A waveguide of width 2 with three bulges

x | 0 | 1 | 3 | 5 | 7 | 9 | 11 | 15 | 16 | 22 | 26 | 29
ceiling | 2 | 4 | 3 | 5 | 5 | 6 | 8 | 6 | 8 | 6 | 6 | 5
floor | 0 | 1 | 2 | 3 | 4 | 5 | 4 | 4 | 5 | 4 | 5 | 3

Two hard walls run straight between these heights, and level beyond them. Bound the eigenvalues λₙ of −∇² below the continuum.

Bounds are rounded outwards (lower ones down, upper ones up), and all levels with the potential V are rounded down. Gaps and percentages come from the printed numbers, and those over 300% keep two significant digits.

The continuum's edge is π²/4 = 2.467401. A cross-section of width w costs at least V = π²/w², so the lowest level of −f″ + Vf is a lower bound. Trial states f(x) times the local transverse ground state instead see W = V + (π²(a² + ab + b²)/3 + (a − b)²/4)/w², where a and b are the floor's and ceiling's slopes. So every level of −f″ + Wf is an upper bound (Born–Huang).

x | w | a, b | Ww²
0 to 1 | 2 to 3 | 1, 2 | 10π²/3 + 1/4 = 33.15
1 to 3 | 3 to 1 | 1/2, −1/2 | 13π²/12 + 1/4 = 10.94
3 to 5 | 1 to 2 | 1/2, 1 | 19π²/12 + 1/16 = 15.69
5 to 7 | 2 to 1 | 1/2, 0 | 13π²/12 + 1/16 = 10.75
7 to 9 | 1 | 1/2, 1/2 | 5π²/4 = 12.34
9 to 11 | 1 to 4 | −1/2, 1 | 5π²/4 + 9/16 = 12.90
11 to 15 | 4 to 2 | 0, −1/2 | 13π²/12 + 1/16 = 10.75
15 to 16 | 2 to 3 | 1, 2 | 10π²/3 + 1/4 = 33.15
16 to 22 | 3 to 2 | −1/6, −1/3 | 115π²/108 + 1/144 = 10.52
22 to 26 | 2 to 1 | 1/4, 0 | 49π²/48 + 1/64 = 10.09
26 to 29 | 1 to 2 | −2/3, −1/3 | 34π²/27 + 1/36 = 12.46

At the energy edge − κ², the solution that decays on the left starts with f′/f = κ. By Sturm, a level lies lower exactly if f has a node or ends with f′/f < −κ. In unit steps, integrate with each step's least V at κ = 1.3, and with its largest W at κ = 0.91. The integration carries unrounded values.

to x | w there | least V | f′/f | largest W | f′/f
1 | 3 | 1.097 | 0.730 | 8.287 | 2.564
2 | 2 | 1.097 | 0.613 | 2.736 | 1.161
3 | 1 | 2.467 | 1.233 | 10.942 | 3.044
4 | 3/2 | 4.386 | 1.882 | 15.689 | 3.748
5 | 2 | 2.467 | 1.336 | 6.973 | 2.320
6 | 3/2 | 2.467 | 1.303 | 4.780 | 1.786
7 | 1 | 4.386 | 1.884 | 10.755 | 3.015
8 | 1 | 9.870 | 3.012 | 12.337 | 3.270
9 | 1 | 9.870 | 3.015 | 12.337 | 3.271
10 | 5/2 | 1.579 | 1.073 | 12.900 | 3.356
11 | 4 | 0.617 | 0.423 | 2.064 | 0.944
12 | 7/2 | 0.617 | 0.175 | 0.878 | −0.042
13 | 3 | 0.806 | 0.173 | 1.195 | −0.596
14 | 5/2 | 1.097 | 0.400 | 1.721 | −1.229
15 | 2 | 1.579 | 0.788 | 2.689 | −5.9
16 | 3 | 1.097 | 0.629 | 8.287 | node
17 | 17/6 | 1.097 | 0.585 | 1.310 | –
18 | 8/3 | 1.229 | 0.648 | 1.479 | –
19 | 5/2 | 1.388 | 0.751 | 1.683 | –
20 | 7/3 | 1.579 | 0.870 | 1.932 | –
21 | 13/6 | 1.813 | 0.997 | 2.240 | –
22 | 2 | 2.102 | 1.135 | 2.629 | –
23 | 7/4 | 2.467 | 1.287 | 3.295 | –
24 | 3/2 | 3.223 | 1.551 | 4.485 | –
25 | 5/4 | 4.386 | 1.891 | 6.458 | –
26 | 1 | 6.317 | 2.349 | 10.091 | –
27 | 4/3 | 5.552 | 2.187 | 12.456 | –
28 | 5/3 | 3.553 | 1.682 | 7.007 | –
29 | 2 | 2.467 | 1.325 | 4.484 | –

The first ends above −1.3 with no node, so no level is below 0.7774. The second has a node, so λ₁ ≤ 1.640. These and finer steps give these levels, where with V only the first is a bound:

step | levels with V | with W
1 | 1.007, 1.375, 1.771, 1.772, 2.092 | 1.635, 1.932
1/4 | 1.133, 1.500, 1.960, 2.067, 2.236 | 1.382, 1.821
1/32 | 1.179, 1.536, 2.025, 2.174, 2.288 | 1.326, 1.793, 2.3998

Cutting off a lead 1.5 widths down with a Robin wall of coefficient κ leaves a tail that costs at least its threshold minus κ². So λₙ is at least the smaller of that and the cut region's n-th level, which finite elements bound by Lehmann–Goerisch. The same functions, with tails that decay at the rate κ, give upper bounds. Binding is the edge minus the upper bound.

n | κ | lower | upper | binding/edge | gap/binding
1 | 1.089 | 1.28007 | 1.28008 | 48.1% | 0.00084%
2 | 0.8523 | 1.74077 | 1.74079 | 29.4% | 0.0028%
3 | 0.4431 | 2.27095 | 2.27097 | 7.96% | 0.010%
4 | 0.2058 | 2.42502 | 2.42504 | 1.72% | 0.047%

Neumann cuts at x = 0 and 29 leave level 5 at or above 3.099, so exactly four levels lie below the edge. Of the binding energies of the first four, in steps of 1/32, V gives 109%, 128%, 225% and 690%, and W gives 96%, 93%, 34% and nothing. The stepped V also has one spurious level.